Contact forces on a line: energy bounds for ABC with masses 3 : 2 : 3

Particles on a continuous line, at zero total momentum, have H = Σpᵢ²/2mᵢ − Σgᵢⱼ δ(xᵢ − xⱼ), with ħ = 1, masses m_A = 3, m_B = 2 and m_C = 3, and couplings g_AC = 0, g_BC = 1 and g_AB = 1, 2 or 5. Bound the bottom E of the spectrum of ABC, and test its stability.

Bounds given as decimals are rounded outwards (lower ones down, upper ones up), and decimal values of ε down. Percentages come from the printed numbers.

Pairs. If the kinetic energy is shared out as Σaᵢⱼpᵢⱼ², with pᵢⱼ conjugate to xᵢ − xⱼ, each attractive pair contributes at least −g²/4a. With μ the reduced mass, the naive a = 1/(4μ) drops the pairs' overall motion, and Hall and Post's a = (mᵢ + mⱼ)/(2μΣm) does not. Their optimized version also mixes spectators' momenta into each pᵢⱼ (particles are numbered alphabetically). Percentages are gaps to the best upper bound, relative to its size.
For g_AB = 1, the attractive pairs AB and BC get a = (5/24, 5/24) and E ≥ −6/5 − 6/5 = −12/5 (87%), or a = (25/96, 25/96) and E ≥ −24/25 − 24/25 = −48/25 (50%). With p₁₂ = (p₁ − p₂)/2 − (33/199)p₃ and p₂₃ = (p₂ − p₃)/2 + (33/199)p₁, the shares can be a = (0.3745, 0.3745), rounded down, and E ≥ −1.336 (4.3%).
For g_AB = 2, the attractive pairs AB and BC get a = (5/24, 5/24) and E ≥ −24/5 − 6/5 = −6 (91%), or a = (25/96, 25/96) and E ≥ −96/25 − 24/25 = −24/5 (53%). With p₁₂ = (p₁ − p₂)/2 − (1/32)p₃ and p₂₃ = (p₂ − p₃)/2 + (13/41)p₁, the shares can be a = (0.4057, 0.3273), rounded down, and E ≥ −3.229 (2.7%).
For g_AB = 5, the attractive pairs AB and BC get a = (5/24, 5/24) and E ≥ −30 − 6/5 = −156/5 (97%), or a = (25/96, 25/96) and E ≥ −24 − 24/25 = −624/25 (58%). With p₁₂ = (p₁ − p₂)/2 + (5/74)p₃ and p₂₃ = (p₂ − p₃)/2 + (191/424)p₁, the shares can be a = (0.4159, 0.2816), rounded down, and E ≥ −15.92 (0.57%).

Orderings. Cut space into the orderings of the particles, and split each contact's g into shares y and y′ for the two orderings that meet there. In one ordering, give the particles numbers u that step up by y from left to right. Completing the squares |∂ᵢΨ + 2mᵢuᵢΨ|², with Σmu shifted to 0, absorbs those shares and leaves the energy ε = −2[Σmu² − (Σmu)²/Σm], so E ≥ min ε. One choice is y = g/2. Another is Barta's, 2mᵢuᵢ = −∂ᵢ ln ψ for ψ = exp(−Σκᵢⱼ|xᵢ − xⱼ|) with κ = μg, and then ε is ψ's local energy. Mirror images are counted together.
For g_AB = 1, κ = 6/5 (AB), 0 (AC) and 6/5 (BC).
ordering | ε for y = g/2 | 2mu from ψ | its ε
ABC | −3 | −6/5, 0, 6/5 | −12/25
ACB | −3/4 | −6/5, −6/5, 12/5 | −48/25
BAC | −3/4 | −12/5, 6/5, 6/5 | −48/25
Halving is limited by ABC, where u = (0, 1/2, 1) and E ≥ −2[7/2 − 4²/8] = −3 (134%). Barta's choice is limited by ACB, and gives E ≥ −48/25 (50%).
For g_AB = 2, κ = 12/5 (AB), 0 (AC) and 6/5 (BC).
ordering | ε for y = g/2 | 2mu from ψ | its ε
ABC | −111/16 | −12/5, 6/5, 6/5 | −39/25
ACB | −3/4 | −12/5, −6/5, 18/5 | −111/25
BAC | −3 | −18/5, 12/5, 6/5 | −111/25
Halving is limited by ABC, where u = (0, 1, 3/2) and E ≥ −2[35/4 − (13/2)²/8] = −111/16 (121%). Barta's choice is limited by ACB, and gives E ≥ −111/25 (41%).
For g_AB = 5, κ = 6 (AB), 0 (AC) and 6/5 (BC).
ordering | ε for y = g/2 | 2mu from ψ | its ε
ABC | −30 | −6, 24/5, 6/5 | −12
ACB | −3/4 | −6, −6/5, 36/5 | −96/5
BAC | −75/4 | −36/5, 6, 6/5 | −96/5
Halving is limited by ABC, where u = (0, 5/2, 3) and E ≥ −2[79/2 − 14²/8] = −30 (90%). Barta's choice is limited by ACB, and gives E ≥ −96/5 (21%).

Best shares. Maximizing min ε, with y + y′ ≥ g at each contact, is a convex problem, whose solution is rounded here. The last column compares its multipliers with the orderings' probabilities in the best one-term trial state, each rounded so that they add up to 1. For g_AB = 1:
ordering | y | ε | probability
ABC | 0.33, 0.33 | −1.307 | 0.334 / 0.423
ACB | 0, 0.67 | −1.347 | 0.333 / 0.289
BAC | 0.67, 0 | −1.347 | 0.333 / 0.288
So E ≥ −1.347, and with six decimals in y, E ≥ −1.334 (4.1%, 0.05 s).
For g_AB = 2:
ordering | y | ε | probability
ABC | 0.91, 0.03 | −3.232 | 0.354 / 0.428
ACB | 0.12, 0.97 | −3.226 | 0.247 / 0.208
BAC | 1.09, −0.12 | −3.226 | 0.399 / 0.364
So E ≥ −3.232, and with six decimals in y, E ≥ −3.228 (2.6%, 0.01 s).
For g_AB = 5:
ordering | y | ε | probability
ABC | 2.475, −0.919 | −15.91 | 0.416 / 0.447
ACB | 0.606, 1.919 | −15.92 | 0.133 / 0.112
BAC | 2.525, −0.606 | −15.92 | 0.451 / 0.441
So E ≥ −15.92, and with six decimals in y, E ≥ −15.910 (0.51%, 0.01 s).

Upper bounds. The state exp(−Σ c × gap between neighbours) is continuous if each rate c depends only on the two groups that the gap separates, and an ordering then has weight Π1/c, as does its mirror image.
For g_AB = 1, ψ has c = 6/5 (A|BC), 12/5 (B|AC) and 6/5 (C|AB), and the weighted mean of its ε gives E ≤ −6/5. Rates (1.5, 2.2, 1.5) give −1.259, and a sum of six such terms gives −1.281 (1 s).
For g_AB = 2, ψ has c = 12/5 (A|BC), 18/5 (B|AC) and 6/5 (C|AB), and the weighted mean of its ε gives E ≤ −3. Rates (2.8, 3.3, 1.6) give −3.108, and a sum of six such terms gives −3.145 (0.9 s).
For g_AB = 5, ψ has c = 6 (A|BC), 36/5 (B|AC) and 6/5 (C|AB), and the weighted mean of its ε gives E ≤ −78/5. Rates (6.7, 6.8, 1.7) give −15.787, and a sum of six such terms gives −15.829 (0.8 s).

Result. The same method bounds the fragments, whose energies are the break-up thresholds. For g_AB = 1, −1.334 ≤ E ≤ −1.281. The thresholds obey E(AB) ≥ −3/5, E(BC) ≥ −3/5 and E(AC) ≥ 0, so ABC is stable by at least 0.68. For g_AB = 2, −3.228 ≤ E ≤ −3.145. The thresholds obey E(AB) ≥ −12/5, E(BC) ≥ −3/5 and E(AC) ≥ 0, so ABC is stable by at least 0.74. For g_AB = 5, −15.910 ≤ E ≤ −15.829. The thresholds obey E(AB) ≥ −15, E(BC) ≥ −3/5 and E(AC) ≥ 0, so ABC is stable by at least 0.82.